The second electron miniband of a CdTe/CdMgTe superlattice with five layers in 7.5 nm

At zero in-plane momentum, an electron's envelope u(z) has H = −(d/dz) p (d/dz) + V, with p = (38.1/m) meV nm² for a relative mass m. These model layers repeat without end:

layer | material | d (nm) | V (meV) | m
1 | Cd0.7Mg0.3Te | 0.5 | 360 | 0.12
2 | CdTe | 2 | 0 | 0.1
3 | Cd0.7Mg0.3Te | 1.5 | 360 | 0.12
4 | CdTe | 2 | 0 | 0.1
5 | Cd0.9Mg0.1Te | 1.5 | 120 | 0.11

Enclose miniband 2 for all Bloch vectors, in meV.

All bounds are rounded outwards (lower ones down, upper ones up). Widths, gaps and percentages come from the printed bounds.

A free (Neumann) cut lets u jump, so it can only lower the levels. A hard (Dirichlet) one forces u = 0, and can only raise them. Neither leaves any dependence on the Bloch vector. Cutting all five interfaces leaves boxes with levels V + p(jπ/d)², from j = 0 if free and j = 1 if hard. Here p ≈ 317.50, 381.00, 317.50, 381.00, 346.36 and pπ²/d² ≈ 12534, 940.08, 1392.7, 940.08, 1519.3. Rounded outwards, the free levels start 0, 0, 120 and the hard ones 941, 941, 1640.

Cutting through the middles of layers 1 and 3 leaves two wells.

between layers | lowest free levels ≥ | lowest hard levels ≤
1 and 3 | 100.6, 622.5 | 409.5, 1649.4
3 and 1 | 103.0, 363.4 | 209.2, 779.3

Sorted, these put miniband 2 in [103.0, 409.5] and miniband 3 above 363.4, which doesn't separate them.

Each level is certified by a count. A layer's solution with end values u and w gives ⟨H − E⟩ = a(u² + w²) − 2buw, where q = √(|E − V|/p), a = pq cot qd and b = pq/sin qd (hyperbolic if E < V). Adding these forms gives an exact Schur complement, a cyclic matrix in which neighbouring interfaces couple by −b (the last by +b if u is antiperiodic). So the levels below E number Σ ⌊qd/π⌋, over layers with E > V, plus that matrix's negative pivots (Wittrick–Williams).

By Floquet theory the bottom of miniband 2 is the second antiperiodic level. At E = 182.5, with p and q unrounded in the later columns:

layer | E − V | q | qd | a | b
1 | −177.5 | 0.7477 | 0.374 | 664.3113066 | 620.4460187
2 | 182.5 | 0.6921 | 1.384 | 49.7826577 | 268.3483054
3 | −177.5 | 0.7477 | 1.122 | 293.7663190 | 173.0387245
4 | 182.5 | 0.6921 | 1.384 | 49.7826577 | 268.3483054
5 | 62.5 | 0.4248 | 0.637 | 198.7791585 | 247.3072606

From the interface before layer 1, the diagonal is 863.0904651, 714.0939643, 343.5489767, 343.5489767, 248.5618162 and the corner entry 247.3072606. These rounded entries have pivots 863, 268, 74.9, −56.1, 0.00052, of the same signs as the exact ones, so the count is 0 + 1 = 1 and the bottom is above 182.5.

The top of miniband 2 is the second periodic level. At E = 279:

layer | E − V | q | qd | a | b
1 | −81 | 0.5051 | 0.253 | 648.44 | 628.30
2 | 279 | 0.8557 | 1.711 | −46.17 | 329.29
3 | −81 | 0.5051 | 0.758 | 250.70 | 192.70
4 | 279 | 0.8557 | 1.711 | −46.17 | 329.29
5 | 159 | 0.6775 | 1.016 | 145.33 | 276.03

From the interface before layer 1, the diagonal is 793.77, 602.27, 204.53, 204.53, 99.16 and the corner entry −276.03. These rounded entries have pivots 794, 105, −829, 249, −0.29, of the same signs as the exact ones, so the count is 0 + 2 = 2 and the top is below 279.

Bisecting on the same count gives the levels for each choice of cut:

cut at | bottom ≥ | top ≤ | excess over the last row's width | time
every interface | 0 | 941 | 875% | –
every barrier | 103.0 | 409.5 | 218% | 0.2 s
middle of layer 1 only | 147 | 326 | 86% | 76 ms on average
middle of layer 2 only | 179 | 450 | 181% | –
middle of layer 3 only | 180.0 | 280.6 | 4.3% | –
middle of layer 4 only | 167 | 430 | 173% | –
middle of layer 5 only | 152 | 288 | 41% | –
no cut | 182.50 | 278.97 | – | 69 ms

The free cut in layer 1 loses about 36 at the bottom. Adding γu² just after it and subtracting γu² just before it changes nothing in the uncut crystal, but makes the bound 173.67 at γ = 150, 182.49 at γ = 300 and 175.62 at γ = 610 meV nm. These γ are chosen from the uncut crystal's edge state, as about half, once and twice its p(du/dz)/u ≈ 303 there.

With no cut, the bottom is also at most 182.51 and the top at least 278.96, so the width lies in [96.45, 96.47]. Miniband 1 ends in [142.63, 142.64], so the gap below lies in [39.86, 39.88]. Miniband 3 starts in [453.48, 453.49], so the gap above lies in [174.51, 174.53].